Three spin-½ fermions on a ring with two barriers

Three spin-½ fermions (ħ = m = 1) move in the continuum on a ring of circumference 12, with −6 ≤ x ≤ 6, in the potential v(x) = 0.5χ[−1.25, −0.75] + 2χ[0.5, 1.5], where χ is 1 on its interval and 0 elsewhere. They have the Rydberg-dressed repulsion w(r) = 2/[1 + (r/2)⁶] along the chord r = (12/π)|sin(πΔx/12)|. E is the lowest doublet without flux. What does a flux Φ of half a quantum do?

Bounds, including those on w and one-particle levels, are rounded outwards (lower ones down, upper ones up). Gaps come from the printed numbers.

The lowest one-particle levels are:
Φ | orbital | free wavenumber | energy to first order in v | certified at least
0 | 1 | 0 | 0 + 0.188 | 0.039
0 | 2, 3 | ±(1/6)π | 0.137 + 0.187 ± 0.150 | 0.164, 0.329
0 | 4, 5 | ±(1/3)π | 0.548 + 0.188 ± 0.129 | 0.607, 0.806
½ | 1, 2 | ±(1/12)π | 0.034 + 0.188 ± 0.176 | 0.041, 0.154
½ | 3, 4 | ±(1/4)π | 0.308 + 0.187 ± 0.130 | 0.359, 0.544
Dropping w gives E ≥ 2 × 0.039 + 0.164 = 0.242, and w ≥ w(12/π) ≥ 0.040 for each of three pairs raises that to 0.362.

A preliminary trial state gives E ≤ 1.37. Bazley's inequality w ≥ P[P(w + c)⁻¹P]⁻¹P − c holds for any projection P and shift c > 0. If P keeps the orbital products with energy under the cutoff 1.37 + 3c, all others stay at or above 1.37, and a finite matrix gives the bound. Projected singly, the pairs in the orbitals (1,1,2), even or odd under exchange, would trade means for harmonic means:
pair | number | ⟨w⟩ | 1/⟨1/(w + 0.1)⟩ − 0.1
(1,1) even | 1 | 1.070 | 0.354
(1,2) odd | 1.5 | 0.810 − 0.515 ≈ 0.295 | 0.114
(1,2) even | 0.5 | 0.810 + 0.515 ≈ 1.325 | 0.596
First order is about 0.242 + 1.070 + 1.5 × 0.295 + 0.5 × 1.325 ≈ 2.417. The cutoff 1.67 keeps 41 doublets and gives 1.229. The best trial state's main configurations in the first eight orbitals have these uncertified weights.
orbitals | energy | in that matrix's lowest state | in the best trial state
(1,1,2) | 2 × 0.039 + 0.164 = 0.242 | 0.2221 | 0.2777
(1,2,3) | 0.039 + 0.164 + 0.329 = 0.532 | 0.1644 | 0.1964
(2,3,3) | 0.164 + 2 × 0.329 = 0.822 | 0.1910 | 0.1369
(1,1,4) | 2 × 0.039 + 0.607 = 0.685 | 0.0833 | 0.0951
(1,3,4) | 0.039 + 0.329 + 0.607 = 0.975 | 0.1289 | 0.0820
(1,2,5) | 0.039 + 0.164 + 0.806 = 1.009 | 0.0747 | 0.0475
(3,3,4) | 2 × 0.329 + 0.607 = 1.265 | 0.0296 | 0.0419
all others | – | 0.1060 | 0.1225

Rayleigh–Ritz gives upper bounds, and gaps are relative to w's effect, 1.11.
c | cutoff | states | lower | upper | gap | time
0.1 | 1.67 | 41 | 1.22 | 1.42 | 18% | 30 ms
0.5 | 2.87 | 100 | 1.334 | 1.370 | 3.2% | 40 ms
1.5 | 5.87 | 337 | 1.3499 | 1.3515 | 0.14% | 80 ms
3 | 10.37 | 846 | 1.35081 | 1.35104 | 0.021% | 0.42 s
So 1.35081 ≤ E ≤ 1.35104. The trial state has ⟨Σw⟩ ≈ 0.654 and largest natural occupations 1.216, 0.958, 0.688, 0.076.

The same method encloses the other states.
state | bound without w | main orbitals and weight | lower | upper | minus E
lowest quartet at Φ = 0 | 0.532 | (1,2,3), 76% | 1.347618 | 1.347660 | [−0.003422, −0.003150]
lowest doublet at Φ = ½ | 0.236 | (1,1,2), 29% | 1.34213 | 1.34238 | [−0.00891, −0.00843]
lowest quartet at Φ = ½ | 0.554 | (1,2,3), 74% | 1.365529 | 1.365565 | [0.014489, 0.014755]
The flux lowers the ground state by between 0.005238 and 0.005530. The ground state is a quartet at Φ = 0 and a doublet at Φ = ½.

Other repulsions give:
w | ground state at Φ = 0 | at Φ = ½ | shift
0.2/[1 + (r/2)⁶] | doublet [0.44025, 0.44029] | doublet [0.43375, 0.43380] | [−0.00654, −0.00645]
0.5/[1 + (r/2)⁶] | doublet [0.67673, 0.67685] | doublet [0.66958, 0.66970] | [−0.00727, −0.00703]
1/[1 + (r/2)⁶] | doublet [0.96480, 0.96506] | doublet [0.95628, 0.95655] | [−0.00878, −0.00825]
3/[1 + (r/2)⁶] | quartet [1.64120, 1.64138] | doublet [1.6418, 1.6431] | [0.00042, 0.00190]